Finite-size gap criteria for a 6-state chain with a matrix-product ground state

On an infinite chain with the states |0⟩, |1⟩, |2⟩, |3⟩, |4⟩, |5⟩, Ω has amplitudes ⋯A(s₁)A(s₂)⋯, where
A(0) = [[0,0,0], [0,0,0], [1,0,0]]
A(1) = [[0,0,2], [0,0,0], [0,0,0]]
A(2) = [[1,0,0], [0,1,0], [0,0,1]]
A(3) = [[0,0,0], [2,0,0], [0,−1,0]]
A(4) = [[1,0,0], [0,1,0], [0,0,2]]
A(5) = [[0,1,0], [0,0,−1], [0,0,0]]
In H = Σhᵢ, each h projects 2 adjacent sites on the kernel of their density matrix in Ω. Bound the bulk gap Δ.

All bounds are rounded outwards (lower ones down, upper ones up). The percentage width comes from the printed bounds, as does the factor after “at least”, which is rounded down.

The entries of A(s₁)A(s₂) give the 2-site states that occur in Ω:
(1,1): 2|10⟩ + |22⟩ + |24⟩ + |42⟩ + |44⟩ + 2|53⟩
(1,2): −2|13⟩ + |25⟩ + |45⟩ + |52⟩ + |54⟩
(1,3): 2|12⟩ + 4|14⟩ + 2|21⟩ + 2|41⟩ − |55⟩
(2,1): 2|23⟩ + 2|32⟩ + 2|34⟩ + 2|43⟩ − |50⟩
(2,2): |22⟩ + |24⟩ + 2|35⟩ + |42⟩ + |44⟩ + |53⟩
(2,3): −|25⟩ + 4|31⟩ − |45⟩ − |52⟩ − 2|54⟩
(3,1): |02⟩ + |04⟩ + |20⟩ − 2|33⟩ + 2|40⟩
(3,2): |05⟩ − |23⟩ − |32⟩ − |34⟩ − 2|43⟩
(3,3): 2|01⟩ + |22⟩ + 2|24⟩ + |35⟩ + 2|42⟩ + 4|44⟩
They span 9 of 36 dimensions. Products of length 2 span all 3×3 matrices and 3 sites have exactly 9 zero-energy states. So on any longer stretch those differ only by their end indices, and Ω is the infinite chain's only one. The range of h is the orthogonal complement, spanned by these vectors:
|00⟩; |03⟩; |11⟩; |15⟩; |30⟩; |51⟩
|24⟩ − |42⟩; |01⟩ + |24⟩ − |44⟩; |01⟩ + |10⟩ − |22⟩ − |24⟩ + |35⟩; |01⟩ + 2|22⟩ − |24⟩ − |42⟩; |01⟩ − |10⟩ − 2|22⟩ + 2|53⟩
|02⟩ − |04⟩; |02⟩ − |20⟩; |33⟩ + |40⟩; |02⟩ + |20⟩ + |33⟩
|23⟩ − |32⟩; |23⟩ − |34⟩; |05⟩ − |23⟩ + |43⟩; |05⟩ + |23⟩ + 2|50⟩
|12⟩ − |21⟩; |12⟩ − |41⟩; |14⟩ − |21⟩ − |41⟩; |12⟩ + 2|55⟩
|25⟩ − |45⟩; |25⟩ − |52⟩; |13⟩ + |31⟩ + 2|54⟩; 2|13⟩ + |25⟩ + |31⟩ + 2|45⟩ + |52⟩

H² is H plus anticommutators, and only those of overlapping terms can be negative. Projectors obey {h₁,h₂} ≥ −c(h₁ + h₂), where c² is the largest eigenvalue x < 1 of h₁h₂. Its distinct blocks with such an x above 0:
On the 27 states connected to |001⟩ h₁ and h₂ have ranks 20 and 20; x = 0.522
On the 8 states connected to |002⟩ h₁ and h₂ have ranks 7 and 7; (121x − 9)(x − 1)⁶ = 0; x = 9/121
On the 16 states connected to |005⟩ h₁ and h₂ have ranks 13 and 13; (x − 1)¹⁰(39204x³ − 21376x² + 2623x − 81) = 0; x = 0.386
On the 27 states connected to |011⟩ h₁ and h₂ have ranks 20 and 20; x = 0.537
On the 38 states connected to |012⟩ h₁ and h₂ have ranks 26 and 26; x = 0.494
On the 33 states connected to |013⟩ h₁ and h₂ have ranks 23 and 23; x = 0.479
On the 33 states connected to |015⟩ h₁ and h₂ have ranks 23 and 23; x = 0.522
On the 8 states connected to |112⟩ h₁ and h₂ have ranks 7 and 7; (841x − 144)(x − 1)⁶ = 0; x = 144/841
On the 16 states connected to |113⟩ h₁ and h₂ have ranks 13 and 13; x = 0.521
So c ≤ 0.733: H² ≥ (1 − 2c)H has coefficient −0.466 and fails.

Finite-size criteria. Let εₘ be the least nonzero level of m consecutive terms. Here ε₃ ≥ 0.1701, so for weights wⱼ the translates of (Σwⱼhⱼ)² sum to at least ε₃(Σwⱼ)²H/3, by Cauchy–Schwarz. That sum counts the products of terms n apart with weight qₙ = Σwⱼwⱼ₊ₙ. Compared with q₁H², it lacks only products of commuting terms, which are ≥ 0, and h² = h bounds its excess.
Knabe's flat weights: w = (1, 1, 1), q = (3, 2, 1), so 2H² + H ≥ (3²/3)·0.1701H, which is empty unless ε₃ > 1/3.
Gosset and Mozgunov's j(m + 1 − j): w = (3, 4, 3), q = (34, 24, 9), so 24H² + 10H ≥ (10²/3)·0.1701H, which is empty unless ε₃ > 3/10.

The transfer map E(X) = ΣA(s)XA(s)ᵀ is [[2,1,4], [4,2,1], [1,1,5]] on X₁₁,X₂₂,X₃₃, [[2,−1], [−2,3]] on X₁₂,X₂₃ (likewise transposed) and 3 on X₁₃ (likewise transposed). From (x − 1)⁴(x − 3)²(x − 4)²(x − 7) = 0 its top eigenvalue is λ = 7, with left eigenvector L = diag(3, 2, 7) and right R = diag(1, 1, 1). The next in modulus is 4, so the correlation length is 1.79.

One site has density matrix [[7,0,0,0,0,0], [0,12,0,0,0,0], [0,0,12,0,19,0], [0,0,0,15,0,0], [0,0,19,0,33,0], [0,0,0,0,0,5]]/84. A single mode Σₓe^(ikx)(Oₓ − ⟨O⟩)Ω is orthogonal to Ω, so Δ is at most its energy f/S, where f and S are the Fourier sums over all x of ⟨O₀†HOₓ⟩ and of the connected Cₓ = ⟨O₀†Oₓ⟩. The 9 best distinct bounds from the |s⟩⟨t| (all of these have ⟨O⟩ = 0), with k the best multiple of π/2 or π/3 for each O:
O | C₀, C₁, C₂ | f | k | S | Δ ≤
|1⟩⟨4| | 11/28, 2/49, 6/343 | 0.464 − 0.108 cos k | 0 | 15/28 | 0.665
|1⟩⟨5| | 5/84, 0, 2/343 | 0.0573 − 0.0144 cos k | 0 | 23/252 | 0.471
|3⟩⟨0| | 1/12, 0, 1/294 | 0.05671 − (1/36) cos k | 0 | 11/108 | 0.285
|3⟩⟨2| | 1/7, 5/196, 23/1372 | 0.1462 − 0.01494 cos k | 0 | 23/84 | 0.480
|3⟩⟨4| | 11/28, 11/294, 59/2058 | 0.400 − 0.115 cos k | 0 | 17/28 | 0.470
|4⟩⟨0| | 1/12, 1/42, 1/98 | 0.0910 − (8/8169) cos k | 0 | 1/6 | 0.541
|4⟩⟨1| | 1/7, 2/49, 6/343 | 0.1539 − (32/19061) cos k | 0 | 2/7 | 0.533
|4⟩⟨3| | 5/28, 11/294, 59/2058 | 0.2027 − 0.02490 cos k | 0 | 11/28 | 0.453
|4⟩⟨5| | 5/84, 1/84, 1/147 | 0.0670 − 0.00633 cos k | 0 | 29/252 | 0.528
Optimizing a plane wave of one tensor B that replaces the A's on 1, 2 sites (45, 270 parameters, 0.3 s) gives Δ ≤ 0.0668, 0.0632 at k = 0.

The lower bounds from each length follow, but no length makes a finite-size criterion positive. A semidefinite program also finds a γ for which H² − γH splits into positive m-term pieces and positive distant products, so Δ ≥ γ.
m | largest matrix | εₘ ≥ | unknowns in the program | γ | seconds
2 | 38 | 0.2671 | 61 | fails (≈ −0.20) | 0.09
3 | 196 | 0.1701 | 2678 | 0.0447 | 13

So 0.0447 ≤ Δ ≤ 0.0632, a width of 29% of the upper bound. The level ε₃ exceeds Δ by a factor of at least 2.6.